Sharing the kinetic energy among the terms of the potential 10r + r^(3/2)

In the continuum in three dimensions, H = −∇² + V(r) (ħ = 1, mass ½), with V(r) = 10r + r^(3/2). Bound the lowest level E for ℓ = 0, ℓ = 4 and ℓ = 6 by splitting H into two one-term problems. Errors, in brackets, are relative to the kinetic energy.

Bounds are rounded outwards (lower ones down, upper ones up), and the scaled levels ε are rounded down. Errors come from the printed numbers.

Give each term a share x of T = −∇². The lowest level of a sum is at least the sum of the lowest levels, which by scaling are 10^(2/3) x^(1/3) ε for 10r and x^(3/7) ε for r^(3/2). Each ε is the level for coefficients of unit size. It depends on λ, where the centrifugal term is (λ² − ¼)/r². Validated node counts bound ε from below. The best shares make ⟨T⟩ equal in the pieces' own ground states. Next, λ²/r² can have its own shares y, so that a piece's kinetic part is proportional to x(−d²/dr² − 1/(4r²)) + yλ²/r², and its own λ is λ√(y/x). The best y make the pieces agree on ⟨1/r²⟩ too. Moments are uncertified, as is a piece's slack, which is its energy in the true state minus its lowest level. Errors are measured from the middle of the true level's interval.

For ℓ = 0, λ = 0.5, and the true level has 11.492481 < E < 11.492482, ⟨T⟩ ≈ 3.93 and ⟨1/r²⟩ ≈ 5.65. With ε = 2.3381 and 2.70809, equal shares give 8.614 + 2.012, or E ≥ 10.62 (22%), and ⟨T⟩ ≈ 5.74 and 1.72. Shares 0.882 and 0.118 give 10.40765 + 1.08367, or E ≥ 11.4913 (0.030%), with ⟨T⟩ ≈ 3.93 and 3.94, and ⟨1/r²⟩ ≈ 5.68 and 5.44. With both kinds of share:
term | x | y | own λ | ε | level | ⟨1/r²⟩
10r | 0.88 | 0.89 | 0.50283 | 2.34129 | 10.413965 | 5.65
r^(3/2) | 0.12 | 0.11 | 0.47871 | 2.6739 | 1.077726 | 5.64
This sums to E ≥ 11.49169 (0.020%), so y removes 33% of the error. The radial function exp(−½(r/b)²) has ⟨H⟩ ≈ 1.5/b² + 11.2838b + 1.27846b^(3/2). At b = 0.617 that is 3.9402 + 6.9621 + 0.6196, so E ≤ 11.522 (0.75%). The radial function exp(−½(r/b)^1.8) has ⟨H⟩ ≈ 1.241215/b² + 12.35528b + 1.472553b^(3/2). At b = 0.562 that is 3.92984 + 6.94367 + 0.62041, so E ≤ 11.4940 (0.039%).

For ℓ = 4, λ = 4.5, and the true level has 29.231794 < E < 29.231795, ⟨T⟩ ≈ 10.1 and ⟨1/r²⟩ ≈ 0.418. With ε = 5.79442 and 8.45069, equal shares give 21.35 + 6.28, or E ≥ 27.6 (16%), and ⟨T⟩ ≈ 14.2 and 5.38. Shares 0.834 and 0.166 give 25.316208 + 3.914288, or E ≥ 29.2304 (0.014%), with ⟨T⟩ ≈ 10.1 and 10.1, and ⟨1/r²⟩ ≈ 0.419 and 0.413. With both kinds of share:
term | x | y | own λ | ε | level | ⟨1/r²⟩
10r | 0.82 | 0.838 | 4.5491 | 5.82969 | 25.326980 | 0.418
r^(3/2) | 0.18 | 0.162 | 4.2691 | 8.14218 | 3.904557 | 0.418
This sums to E ≥ 29.23153 (0.0026%), so y removes 81% of the error. The radial function r⁴ exp(−½(r/b)^1.8) has ⟨H⟩ ≈ 4.0162874/b² + 26.791428b + 4.469484b^(3/2). At b = 0.63 that is 10.119142 + 16.878600 + 2.234952, so E ≤ 29.23270 (0.0090%).

For ℓ = 6, λ = 6.5, and the true level has 36.390343 < E < 36.390344, ⟨T⟩ ≈ 12.6 and ⟨1/r²⟩ ≈ 0.263. With ε = 7.1559 and 11.0528, equal shares give 26.36 + 8.21, or E ≥ 34.5 (15%), and ⟨T⟩ ≈ 17.6 and 7.04. Shares 0.82 and 0.18 give 31.08868 + 5.30034, or E ≥ 36.3890 (0.011%), with ⟨T⟩ ≈ 12.6 and 12.6, and ⟨1/r²⟩ ≈ 0.264 and 0.261. With both kinds of share:
term | x | y | own λ | ε | level | ⟨1/r²⟩
10r | 0.8 | 0.823 | 6.5928 | 7.21583 | 31.092069 | 0.263
r^(3/2) | 0.2 | 0.177 | 6.1148 | 10.5604 | 5.298120 | 0.263
This sums to E ≥ 36.39018 (0.0013%), so y removes 88% of the error. The radial function r⁶ exp(−½(r/b)^1.8) has ⟨H⟩ ≈ 5.3022176/b² + 32.000005b + 5.804692b^(3/2). At b = 0.648 that is 12.627214 + 20.736003 + 3.027901, so E ≤ 36.39112 (0.0062%).